Ising model on the double hcp lattice, with J₁, J₁′, J₁″, J₂ and J₃

The infinite double hcp lattice has sites (0,0,0), (0,0,2) of type A and (0,1,−1), (1,0,1) of type B, repeated with periods (1,1,0), (−1,2,0) and (0,0,4), with metric R² = x² + xy + y² + 2z². Each site has a spin σ = ±1, and H = Σ J σᵢσⱼ, counting each pair once, with couplings labelled by symmetry class.

class | R² | example | pairs per site
1 | 3 | (0,0,0) to (1,0,1), A–B | 3
1′ | 3 | (0,0,0) to (1,1,0), A–A | 3/2
1″ | 3 | (1,0,1) to (0,2,1), B–B | 3/2
2 | 6 | (0,0,0) to (0,2,1), A–B | 3
3 | 8 | (0,0,0) to (0,0,2), A–A | 1/2

Bound the ground-state energy per site, E₀, for (J₁, J₁′, J₁″, J₂, J₃) = (6, 5, −7, −2, 2), (12, 5, 10, 1, 4), (−20, 15, 19, −5, 2) and (12, 13, 13, 7, 9).

With spatial averages C = ⟨σᵢσⱼ⟩, the energy per site is E = 3J₁C₁ + (3/2)J₁′C₁′ + (3/2)J₁″C₁″ + 3J₂C₂ + (1/2)J₃C₃. An inequality that holds in every state of a small cluster can be averaged over all the cluster's symmetry images. That makes it a linear constraint on these moments in any configuration, periodic or not. Below, a, b, c, … are the values on a cluster's sites, in order, and brackets give the classes of their pairs. Each step adds a constraint that the last optimum violates, and minimizes E again. The steps were picked from a wider search, with the final certificate known.

For (6, 5, −7, −2, 2), E = 18C₁ + (15/2)C₁′ − (21/2)C₁″ − 6C₂ + C₃. Term by term, E ≥ −43 at the moments (C₁, C₁′, C₁″, C₂, C₃) = (−1, −1, 1, 1, −1).
On the equilateral triangle a (0,0,0), b (1,1,0), c (1,0,1) [ac, bc in class 1; ab in 1′], ⟨(a+b+c)²⟩ = 3 + 4C₁ + 2C₁′ ≥ 1, as the sum is odd, so L₁ = 1 + 2C₁ + C₁′ ≥ 0. It was −2 at the last optimum; now linear programming gives E ≥ −28 at (−1, 1, 1, 1, −1).
On the right triangle a (0,0,0), b (1,0,1), c (0,2,1) [ab in 1; bc in 1″; ac in 2], (a+b−c)² ≥ 1 gives L₂ = 1 + C₁ − C₁″ − C₂ ≥ 0. It was −2; now E ≥ −19 at (0, −1, 1, 0, −1).
On (2,−1,0), (0,0,0), (1,1,0) [all pairs in class 1′], (a+b+c)² ≥ 1 gives L₃ = 1 + 3C₁′ ≥ 0. It was −2; now E ≥ −18 at (−1/3, −1/3, 1, −1/3, −1).
On (0,0,0), (0,2,1), (0,0,2) [ab, bc in 2; ac in 3], (a+b+c)² ≥ 1 gives L₄ = 1 + 2C₂ + C₃ ≥ 0. It was −2/3; now E ≥ −52/3 at (−1/3, −1/3, 1, −1/3, −1/3).
The certificate is E + 52/3 = 5L₁ + 8L₂ + (5/6)L₃ + L₄ + (5/2)(1 − C₁″), in which no term is negative. From above, a search of periodic cells suggests σ = −1 only where 4x + 3z ≡ 0, 2, 4, 10 mod 12 (12-site cell). Per cell 24 of 36, 12 of 18, 0 of 18, 24 of 36 and 4 of 6 pairs are antiparallel, which matches the optimum, so E₀ = −52/3.
Relative to the ordering energy (a uniformly random configuration’s energy minus this one’s), 52/3, the gap went 148%, 62%, 9.6%, 3.8%, 0, and dropping one constraint reopens it to 38% (L₁), 62% (L₂), 9.6% (L₃) or 3.8% (L₄). For general couplings the multipliers are (3J₁ + 3J₂ − J₃)/2 on L₁, J₃ − 3J₂ on L₂, (3J₁′ + J₃ − 3J₁ − 3J₂)/6 on L₃, J₃/2 on L₄ and (6J₂ − 3J₁″ − 2J₃)/2 on (1 − C₁″). Varying J₃ alone, the proof holds for 0 ≤ J₃ ≤ 9/2.

For (12, 5, 10, 1, 4), E = 36C₁ + (15/2)C₁′ + 15C₁″ + 3C₂ + 2C₃. With L₁ to L₄, E ≥ −91/2 at (−1, 1, −1, 0, −1).
On (0,0,0), (0,−1,1), (1,0,1) [ab, ac in 1; bc in 1″], (a+b+c)² ≥ 1 gives L₅ = 1 + 2C₁ + C₁″ ≥ 0. It was −2; now E ≥ −43/2 at (−1/3, −1/3, −1/3, 0, −1).
On (0,0,0), (1,0,1), (0,0,2) [ab, bc in 1; ac in 3], (a+b+c)² ≥ 1 gives L₆ = 1 + 2C₁ + C₃ ≥ 0. It was −2/3; now E ≥ −127/6 at (−1/3, −1/3, −1/3, −1/3, −1/3).
On a (0,0,0), b (1,1,0), c (−1,2,0), d (1,0,1), e (0,2,1) [ad, bd, be, ce in 1; ab, ac, bc in 1′; de in 1″; ae, cd in 2], ⟨(a+b+c+d+e)²⟩ = 5 + 8C₁ + 6C₁′ + 2C₁″ + 4C₂ ≥ 1, so L₇ = 2 + 4C₁ + 3C₁′ + C₁″ + 2C₂ ≥ 0. It was −4/3; now E ≥ −39/2 at (0, −1/3, −1, 0, −1).
On (1,0,1), (2,1,1), (0,2,1) [all pairs in class 1″], (a+b+c)² ≥ 1 gives L₈ = 1 + 3C₁″ ≥ 0. It was −2; now E ≥ −115/6 at (−1/3, −1/3, −1/3, 1/3, −1/3).
On the triangular bipyramid a (0,0,0), b (0,−1,1), c (1,0,1), d (−1,1,1), e (0,0,2) [ab, ac, ad, be, ce, de in 1; bc, bd, cd in 1″; ae in 3], ⟨(a+b+c+d+e)²⟩ = 5 + 12C₁ + 6C₁″ + 2C₃ ≥ 1, so L₉ = 2 + 6C₁ + 3C₁″ + C₃ ≥ 0. It was −4/3; now E ≥ −33/2 at (−1/3, −1/3, −1/3, 1/3, 1).
The certificate is E + 33/2 = (3/2)L₁ + (1/2)L₃ + (3/2)L₇ + (9/2)L₉ + (5/2)(1 − C₃). Take σ = −1 only where y + 2z ≡ 0, 1 mod 4 (16-site cell). Per cell 32 of 48, 16 of 24, 16 of 24, 16 of 48 and 0 of 8 pairs are antiparallel, which matches the optimum, so E₀ = −33/2.
Relative to the ordering energy, 33/2, the gap went 176%, 30%, 28%, 18%, 16%, 0, and dropping one constraint reopens it to 3.0% (L₁), 24% (L₇) or 16% (L₉). Dropping just L₃ costs nothing. The simpler choice of σ = +1 on type A and σ = −1 on type B has moments (−1, 1, 1, −1, 1), so the certificate's nonzero term is L₃ = 4, and it lies (1/2)·4 = 2 above the lower bound.

For (−20, 15, 19, −5, 2), E = −60C₁ + (45/2)C₁′ + (57/2)C₁″ − 15C₂ + C₃. With L₁ to L₉, E ≥ −93 at (1, −1/3, −1/3, 1, −1).
On the sites of L₅, (b+c−a)² ≥ 1 gives L₁₀ = 1 − 2C₁ + C₁″ ≥ 0. It was −4/3; now E ≥ −55 at (1, −1/3, 1, 1, −1).
On (0,0,0), (1,1,0), (0,2,1) [bc in 1; ab in 1′; ac in 2], (a+b−c)² ≥ 1 gives L₁₁ = 1 − C₁ + C₁′ − C₂ ≥ 0. It was −4/3; now E ≥ −43 at (1/3, −1/3, −1/3, 1/3, −1).
On the sites of L₄, (a−b+c)² ≥ 1 gives L₁₂ = 1 − 2C₂ + C₃ ≥ 0. It was −2/3; now E ≥ −127/3 at (1/3, −1/3, −1/3, 1/3, −1/3).
On a (0,0,0), b (1,1,0), c (1,0,1), d (−1,1,1), e (0,2,1) [ac, ad, bc, be in 1; ab in 1′; cd, ce, de in 1″; ae, bd in 2], ⟨(c+d+e−a−b)²⟩ = 5 − 8C₁ + 2C₁′ + 6C₁″ − 4C₂ ≥ 1, so L₁₃ = 2 − 4C₁ + C₁′ + 3C₁″ − 2C₂ ≥ 0. It was −4/3; now E ≥ −39 at (2/3, −1/3, 1/3, 0, −1).
On the sites of L₁, (a+b−c)² ≥ 1 gives L₁₄ = 1 − 2C₁ + C₁′ ≥ 0. It was −2/3; now E ≥ −97/3 at (1/3, −1/3, −1/3, −1/3, −1/3).
On the sites of L₉, ⟨(b+c+d−a−e)²⟩ = 5 − 12C₁ + 6C₁″ + 2C₃ ≥ 1, so L₁₅ = 2 − 6C₁ + 3C₁″ + C₃ ≥ 0. It was −4/3; now E ≥ −31 at (1/3, −1/3, −1/3, −1/3, 1).
The certificate is E + 31 = L₃ + L₈ + (15/2)L₁₃ + 12L₁₄ + L₁₅. Take σ = −1 only where y ≡ 0, 1 mod 4 (16-site cell). Per cell 16 of 48, 16 of 24, 16 of 24, 32 of 48 and 0 of 8 pairs are antiparallel, which matches the optimum, so E₀ = −31.
Relative to the ordering energy, 31, the gap went 200%, 77%, 39%, 37%, 26%, 4.3%, 0, and dropping one constraint reopens it to 3.2% (L₃), 32% (L₁₃), 19% (L₁₄) or 4.3% (L₁₅). Dropping just L₈ costs nothing. As C₁ = 1/3 + (1/6)L₃ − (1/2)L₁₄, any configuration within ε of E₀ has 1/3 − (1/24)ε ≤ C₁ ≤ 1/3 + (1/6)ε.

For (12, 13, 13, 7, 9), E = 36C₁ + (39/2)C₁′ + (39/2)C₁″ + 21C₂ + (9/2)C₃. With L₁ to L₁₅, E ≥ −145/6 at (−1/3, 5/9, −1/3, −1, 1).
On the sites of L₂, (a+b+c)² ≥ 1 gives L₁₆ = 1 + C₁ + C₁″ + C₂ ≥ 0. It was −2/3; now E ≥ −23 at (−1/6, 0, −1/3, −1/2, 0).
On a (0,0,0), b (1,1,0), c (−1,2,0), d (1,0,1), e (−1,1,1), f (0,2,1), g (0,0,2), add these lines, whose means follow the arrows:
  ad + ae + bd + bf + ce + cf + dg + eg → 8C₁
  2bc + ab + ac → 4C₁′
  de + df + ef → 3C₁″
  af + be + cd + fg → 4C₂
  ag → C₃
Over 2⁷ states the least sum is −4, so L₁₇ = 4 + 8C₁ + 4C₁′ + 3C₁″ + 4C₂ + C₃ ≥ 0. It was −1/3; now E ≥ −219/10 at (−1/15, −1/15, −1/3, −3/5, 1/5).
On a (0,0,0), b (2,−2,1), c (0,−1,1), d (−2,0,1), e (1,0,1), f (−1,1,1), g (0,2,1), k (0,0,2), add:
  ac + ae + af + ck + ek + fk → 6C₁
  bc + be + cd + ce + cf + df + ef + eg + fg → 9C₁″
  ab + ad + ag + bk + dk + gk → 6C₂
  2ak → 2C₃
Over 2⁸ states the least sum is −5, so L₁₈ = 5 + 6C₁ + 9C₁″ + 6C₂ + 2C₃ ≥ 0. It was −8/5; now E ≥ −125/6 at (−1/9, −1/3, −1/3, −1/9, −1/3).
The certificate is E + 125/6 = (3/4)L₃ + (11/4)L₇ + (1/12)L₉ + (9/4)L₁₇ + (13/12)L₁₈. Take σ = −1 only where 4x + 3z ≡ 0, 2, 3, 5, 7, 9 mod 12 (12-site cell). Per cell 20 of 36, 12 of 18, 12 of 18, 20 of 36 and 4 of 6 pairs are antiparallel, which matches the optimum, so E₀ = −125/6.
Relative to the ordering energy, 125/6, the gap went 16%, 10%, 5.1%, 0, and dropping one constraint reopens it to 1.8% (L₃), 8.0% (L₇), 2.4% (L₁₇) or 5.1% (L₁₈). Dropping just L₉ costs nothing. For general couplings the multipliers are (2J₁′ + J₁″ + J₃ − 2J₁ − 3J₂)/4 on L₃, (2J₁ + 3J₁″ − J₂ − 5J₃)/4 on L₇, (4J₁ + 3J₁″ − 11J₂ − J₃)/12 on L₉, (3J₂ + 3J₃ − 3J₁″)/4 on L₁₇ and (3J₁″ + J₂ − 2J₁ − J₃)/12 on L₁₈. Varying J₁″ alone, the proof holds for 38/3 ≤ J₁″ ≤ 16.

The searches whose results were kept took 1 s.